The best shape of cluster for the extended Hubbard model on the tetragonal lattice at n = 1/2

Spin-½ electrons move on an infinite three-dimensional lattice. The bond vectors, in the lattice basis, are of two types:
  α (in the layers): (1,0,0), (0,1,0), with t = 1, V = 1
  β (between layers): (0,0,1), with t = 0.8, V = 0.8
Each site has six bonds.

  H = Σ_bonds [−t T_ij + V n_i n_j] + Σ_sites U d_i,

with T_ij = Σ_σ (c†_iσ c_jσ + h.c.), n_i = n_i↑ + n_i↓ and d_i = n_i↑ n_i↓. Here U = 16. There are n = 1/2 electrons per site, and e is the ground-state energy per site.

Which of these clusters of five sites gives the highest lower bound on e? Sites are named by position, so 100 is the site at (1,0,0).
  (a) 000 001 002 003 010
  (b) 000 001 002 003 011
  (c) 000 001 002 010 012
  (d) 000 001 010 110 120
  (e) 000 001 010 101 110
  (f) 001 010 011 021 111
  (g) 000 001 002 010 011
  (h) 000 001 010 011 100
  (i) 000 001 010 100 110

Bounds are rounded outwards (lower ones down, upper ones up). Gaps come from the printed numbers.

Averaging a ground state over the lattice's symmetries keeps its energy and gives equivalent terms equal means. So if a cluster operator h has the same total coefficient, for each type of term, as one cell of H − μ Σ n_i, then e − 0.5μ = ⟨h⟩, which is at least the lowest level λ of h over all sectors of particle number and Sᶻ. Each bound has its own best μ, and a cluster's means refer to a mixture of the lowest states of h with the right density. A cell has two α bonds and one β bond, so with the sites numbered as listed, equal weights are:
cluster | bonds | shape | weight of a bond (α, β) | of a site
(a) | α 15, β 12 23 34 | path | 2, 1/3 | 1/5
(b) | α 25, β 12 23 34 | tree | 2, 1/3 | 1/5
(c) | α 14 35, β 12 23 | path | 1, 1/2 | 1/5
(d) | α 13 34 45, β 12 | path | 2/3, 1 | 1/5
(e) | α 13 24 35, β 12 | path | 2/3, 1 | 1/5
(f) | α 13 34 35, β 23 | star | 2/3, 1 | 1/5
(g) | α 14 25, β 12 23 45 | 4-ring, one dangling site | 1, 1/3 | 1/5
(h) | α 13 15 24, β 12 34 | 4-ring, one dangling site | 2/3, 1/2 | 1/5
(i) | α 13 14 35 45, β 12 | 4-ring, one dangling site | 1/2, 1 | 1/5

Upper bounds come from trial states. Uncorrelated sites, filled at random so as to minimize just the on-site terms, have energy 0.7. A Hartree–Fock state in a doubled cell (local spins up to 0.43, a net spin of 0.25 per site, densities that differ by up to 0.72 on equivalent sites) gives e ≤ −0.4399. Separate rods holding 2/3 of the bonds, in matrix-product states of bond dimension 50, give e ≤ −0.2983. A gap is the distance from a lower bound to −0.4399, relative to the energy 0.7 + 0.4399 = 1.1399 gained over the uncorrelated sites.

Each bound is at its best μ. N lists the particle numbers in one optimal mixture, with uncertified probabilities.
cluster | equal weights | optimized weights | gap | N | seconds
(a) | −2.3392 | −2.1167 | 147% | 1 (0.026), 2 (0.488), 3 (0.449), 4 (0.035), others (0.002) | 0.3
(b) | −2.2763 | −2.0630 | 142% | 2 (0.50), 3 (0.50) | 0.2
(c) | −2.0822 | −2.0585 | 142% | 2 (0.50), 3 (0.50) | 0.1
(d) | −1.8703 | −1.8096 | 120% | 2 (0.50), 3 (0.50) | 0.2
(e) | −1.8493 | −1.7893 | 118% | 2 (0.50), 3 (0.50) | 0.2
(f) | −1.6199 | −1.4848 | 92% | 2 (0.75), 4 (0.25) | 0.1
(g) | −2.0039 | −1.9713 | 134% | 2 (0.50), 3 (0.50) | 0.2
(h) | −1.7024 | −1.6064 | 102% | 2 (0.50), 3 (0.50) | 0.2
(i) | −1.6740 | −1.5881 | 101% | 2 (0.50), 3 (0.50) | 0.1

Cluster (f) is best either way. More bonds do not settle it: (g) has 5, against 4 in (f). Reweighting helps (a) most, by 0.2225.

The weights of (a), at μ = −0.38, round to
  h = −2 T_15 − 0.77 T_12 − 0.03 T_23 + 8.89 d_1 + 3.54 d_2 + 0.04 d_3 + 3.53 d_5 + 2 n_1 n_5 + 0.87 n_1 n_2 − 0.07 n_2 n_3 + 0.17 n_1 − 0.17 n_2 + 0.04 n_3 + 0.34 n_5.
With 0, 1, 2, … electrons the lowest levels are about 0.00, −1.930, −1.930, −1.930, −1.926, −1.926, −1.906, 0.11, 3.91, 12.57, 27.96. The proved minimum gives e ≥ −1.9296 − 0.38 × 0.5 = −2.1196. A separate certificate, not shown, has less rounded coefficients, and its own minimum over all particle numbers gives −2.1167.

The weights of (i), at μ = 2.05, round to
  h = −1.31(T_13 + T_14)/2 − 0.69(T_35 + T_45)/2 − 0.8 T_12 + 7.61 d_1 + 1.55 d_2 + 5.02(d_3 + d_4)/2 + 1.82 d_5 + 1.94(n_1 n_3 + n_1 n_4)/2 + 0.06(n_3 n_5 + n_4 n_5)/2 + 0.8 n_1 n_2 − 0.88 n_1 − 0.2 n_2 − 0.93(n_3 + n_4)/2 − 0.04 n_5.
The levels are about 0.00, −1.91, −2.613, −2.613, −2.30, −1.37, 0.43, 2.74, 5.16, 10.72, 23.10. The proved minimum gives e ≥ −2.6135 + 2.05 × 0.5 = −1.5885. A separate certificate with less rounded coefficients gives −1.5881.

For (f), at μ = 2.53, h is the sum over rows of the coefficient times the average of the operators.
operators | equal share | mean at equal shares (uncertified) | optimized coefficient, rounded
d_i, total 16:
  d_1, d_4, d_5 | 3/5 | 0.005 | 4.19
  d_2 | 1/5 | 0.01 | 1.8
  d_3 | 1/5 | 0.06 | 10.01
n_i, total −2.53:
  n_1, n_4, n_5 | 3/5 | 0.48 | −1.28
  n_2 | 1/5 | 0.51 | −0.41
  n_3 | 1/5 | 0.56 | −0.84
The terms that leave no choice add −2(T_13 + T_34 + T_35)/3 − 0.8 T_23 + 2(n_1 n_3 + n_3 n_4 + n_3 n_5)/3 + 0.8 n_2 n_3.
The levels are about 0.00, −2.05, −2.750, −2.726, −2.748, −2.17, −1.01, 0.12, 1.55, 7.21, 22.14. The proved minimum gives e ≥ −2.7505 + 2.53 × 0.5 = −1.4855. A separate certificate with less rounded coefficients gives −1.4848. Equal weights let ⟨n_3⟩ exceed ⟨n_1⟩ by 0.08, and the optimum brings both to about 0.50.

The gap 1.0449 of (f) splits among the terms of H by the difference of their uncertified means:
term | coefficient per site | mean in the bound | in the best trial state | part of the gap
T_ij on α bonds | −2 | 0.7568 | 0.2807 | 0.952
T_ij on β bonds | −0.8 | 0.8067 | 0.2124 | 0.475
d_i | 16 | 0.0140 | 0.0000 | −0.224
n_i n_j on α bonds | 2 | 0.1648 | 0.1017 | −0.126
n_i n_j on β bonds | 0.8 | 0.1500 | 0.1101 | −0.032

Two shapes can share H, each adding its own λ. Pairing (f) with (a), (b), (c), (d), (e), (g), (h) or (i) gains nothing at this precision.

Result: −1.4848 ≤ e ≤ −0.4399, a gap of 92%. The lower bound comes from the separate certificate for cluster (f).

With U and V set to zero, the optimized bounds become (a) −2.7350, (b) −2.7121, (c) −2.7025, (d) −2.6499, (e) −2.6427, (f) −2.4332, (g) −2.6426, (h) −2.5129 and (i) −2.4912, so the lead is unchanged.